Moment hierarchy for the spin-1/2 Heisenberg model on the line graph of the kagome lattice, J = (1, 1, 1)

Spins 1/2 sit on the infinite line graph of the kagome lattice (a site on each of its bonds, with two sites joined if those bonds meet). Its 2D cell has six sites (A1 to A6), and A2(0,1) is A2 shifted by (0,1) cells. Each cell's 18 bonds form three symmetry classes:
class 1, J₁ = 1: A1–A3, A1–A5, A2–A4, A2–A6, A3–A5, A4–A6 (making triangles)
class 2, J₂ = 1: A1–A2, A1–A2(0,1), A3–A4, A3–A4(1,0), A5–A6(1,0), A5–A6(0,1) (making chains)
class 3, J₃ = 1: A1–A4, A1–A6(0,1), A2–A3, A2–A5(0,−1), A3–A6(1,0), A4–A5(−1,0) (making hexagons)
H = Σ J Sᵢ·Sⱼ counts each bond once, with ħ = 1. Bound the ground-state energy per site, e.

Bounds and proved ranges are rounded outwards (lower ends down, upper ends up), and a tiny safety margin can shift even round values. Gaps and percentages come from the printed numbers.

Let c₁, c₂, c₃ be the means of ⟨S·S⟩ over each class. Then e = c₁ + c₂ + c₃. Squares give a first bound. Their four-spin terms cancel by S×S = iS, and an unbonded pair is given its extreme S·S.
Let S be A1's spin, and L₁ the sum over A3, A5, L₂ the sum over A2, A2(0,1) and L₃ the sum over A4, A6(0,1). For U = −2.8 S − 0.4 L₁ − 0.5 L₂ − 0.5 L₃ + iS×(0.9 L₁ + L₂ + L₃) and V = 1.4 + S·(0.9 L₁ + L₂ + L₃),
  0 ≤ U†·U + V² = 7.84 + 8.27 S·L₁ + 9.2 S·L₂ + 9.2 S·L₃ + 0.7675 L₁² + 1.75 L₁·L₂ + 1.75 L₁·L₃ + L₂² + 2L₂·L₃ + L₃².
On average S·L₁ = 2c₁, S·L₂ = 2c₂, S·L₃ = 2c₃, L₁² = 1.5 + 2c₁, L₁·L₂ ≤ 0.5 + 2c₃, L₁·L₃ ≤ 0.5 + 2c₂, L₂² ≤ 2, L₂·L₃ ≤ 0.5 + 2c₁ and L₃² ≤ 2, so 22.075 c₁ + 21.9 c₂ + 21.9 c₃ ≥ −15.74125.
Multiplying by 0.04566 gives e ≥ −0.71875 + R, with the remainder R = −0.00795 c₁ + 0.00005 c₂ + 0.00005 c₃ (rounded away from zero). Since c₁ ≤ 1/4, c₂ ≥ −3/4 and c₃ ≥ −3/4, R ≥ −0.00207. So e ≥ −0.7209.

Any state bounds e from above. These repeat a unit along the given cell vectors, perhaps with commuting or disjoint gates on top, so that interval arithmetic can evaluate them on the infinite lattice.
optimized unit | repeated by | e ≤
six unentangled spins | (1,0) (0,1) | −0.25 + 10⁻⁶
six spins with 18 commuting gates exp(−iθSᶻSᶻ), one a bond, in local axes | (1,0) (0,1) | −0.4280
one 16-site and one 8-site cluster | (2,−2) (1,1) | −0.4547
one 16-site and one 8-site cluster joined by five 4-site gates | (2,−2) (1,1) | −0.4822

The matrix ⟨P†Q⟩ over any list of operators is positive semidefinite in every state. A ground state averaged over symmetries keeps its energy, so entries can be equated under translations and 12 point operations, and many vanish or coincide by spin symmetries and time reversal. Optimizing over the remaining entries, or moments, is a semidefinite program, whose dual certificate is verified in interval arithmetic. The list is centred on A1, with 1 included, and reach is the sum of an operator's sites' distances from the centre, in bonds. For example, with A1, A3, A2 as sites 0 to 2, the matrix's real part, summed over components, includes
P \ Q | S₀ | S₁ | S₂ | iS₀×S₁ | iS₀×S₂
S₀ | 3/4 | c₁ | c₂ | −c₁ | −c₂
S₁ | c₁ | 3/4 | c₃ | c₁ | 0
S₂ | c₂ | c₃ | 3/4 | 0 | c₂
iS₀×S₁ | −c₁ | c₁ | 0 | 3/8 − (1/2)c₁ | (1/2)c₃
iS₀×S₂ | −c₂ | 0 | c₂ | (1/2)c₃ | 3/8 − (1/2)c₂

rung | operators added (how many) | moments | e ≥ | relative gap to −0.4822 | uncertified c₁, c₂, c₃ | seconds
1 | Sᵢ to reach 1 (7) | 7 | −0.7501 | 56% | −0.15, −0.30, −0.30 | <0.1
2 | Sᵢ to reach 3 (43) | 55 | −0.7501 | 56% | −0.17, −0.31, −0.27 | <0.1
3 | Sᵢ·Sⱼ on bonds to reach 5 (72) | 290 | −0.6354 | 32% | −0.21, −0.21, −0.21 | 0.1
4 | Sᵢ×Sⱼ on bonds to reach 4 (42) | 541 | −0.5636 | 17% | −0.10, −0.23, −0.23 | 0.3
5 | rank-2 SᵢSⱼ on bonds to reach 4 (42) | 541 | −0.5636 | 17% | −0.10, −0.23, −0.23 | 0.3
6 | products of spins two steps apart to reach 2 (60) | 1068 | −0.5594 | 16% | −0.11, −0.23, −0.23 | 1
7 | three-spin products to reach 2 (60) | 1340 | −0.5429 | 13% | −0.09, −0.22, −0.22 | 2
8 | Sᵢ·Sⱼ on bonds to reach 6 (105); Sᵢ×Sⱼ on bonds to reach 8 (194); rank-2 SᵢSⱼ on bonds to reach 6 (105); three-spin products to reach 3 (148) | 4210 | −0.5251 | 8.9% | −0.15, −0.18, −0.19 | 53
Rank 2 is the symmetric traceless part of the tensor product, and pairs two steps apart get all three products. Three-spin products live on connected triples, as Sᵢ(Sⱼ·Sₖ) and Sᵢ·(Sⱼ×Sₖ).

Starting from rung 7's −0.5429, each group of operators is either dropped or extended by one shell, and the extensions' gains were used to choose rung 8:
operators | e ≥ if dropped | next reach (how many) | moments | e ≥ if extended
Sᵢ | −0.5477 | 4 (75) | 1892 | −0.5429
Sᵢ·Sⱼ on bonds | −0.5493 | 6 (105) | 1555 | −0.5426
Sᵢ×Sⱼ on bonds | −0.5483 | 5 (72) | 1792 | −0.5324
rank-2 SᵢSⱼ on bonds | −0.5429 | 5 (72) | 1792 | −0.5429
products of spins two steps apart | −0.5441 | 3 (138) | 2134 | −0.5415
three-spin products | −0.5594 | 3 (148) | 1905 | −0.5259
Dropping three-spin products costs most, 0.0165 or 27% of that rung's gap. Of the extensions that were run, that of three-spin products gains most, 0.017 or 28% of that rung's gap. Adding Sᵢ·Sⱼ on bonds gained 0.1147 at first, but only 0.0064 of that is lost by dropping them now.

Rung 8 raises the −0.7209 worked out above to −0.5251, with a separate certificate that isn't printed. So −0.5251 ≤ e ≤ −0.4822, which is 0.2322 to 0.2751 below the unentangled state's −0.25. Diagonalizing 18 sites with periods (1,1) (1,−2) gives an uncertified −0.5196. Minimizing and maximizing a mean under rung 7 and e ≤ −0.4822 bounds it too.
symmetry-averaged mean | rung 8, uncertified | best trial state | proved range
c₁ | −0.155 | −0.228 | −0.251 to 0.207
c₂ | −0.182 | −0.131 | −0.467 to 0.115
c₃ | −0.188 | −0.123 | −0.465 to 0.116
S·S on A1–A6 (2 steps) | 0.087 | not run | −0.186 to 0.144
S·S on A1–A5(−1,0) (2 steps) | 0.024 | not run | −0.215 to 0.237
S·S on A1–A2(1,0) (3 steps) | −0.132 | not run | ≥ −0.448
S·S on A1–A2(−1,1) (3 steps) | −0.033 | not run | not run
S·S on A1–A5(1,0) (4 steps) | −0.009 | not run | not run

At other values of J₃, rung 7 and a state with commuting gates, its repeating unit and angles chosen afresh for each row, give these bounds, beside the rung's uncertified means:
J₃ | e ≥ | e ≤ | relative gap | c₁ | c₂ | c₃ | S·S on A1–A6
0.25 | −0.5696 | −0.4884 | 17% | −0.19 | −0.41 | 0.10 | 0.10
0.5 | −0.5460 | −0.4628 | 18% | −0.18 | −0.40 | 0.08 | 0.10
0.75 | −0.5307 | −0.4404 | 21% | −0.18 | −0.38 | 0.03 | 0.10
1.25 | −0.6270 | −0.5235 | 20% | −0.05 | −0.09 | −0.39 | 0.04
1.5 | −0.7305 | −0.6204 | 18% | −0.03 | −0.05 | −0.43 | 0.03
2 | −0.9528 | −0.8186 | 16% | −0.02 | −0.03 | −0.45 | 0.02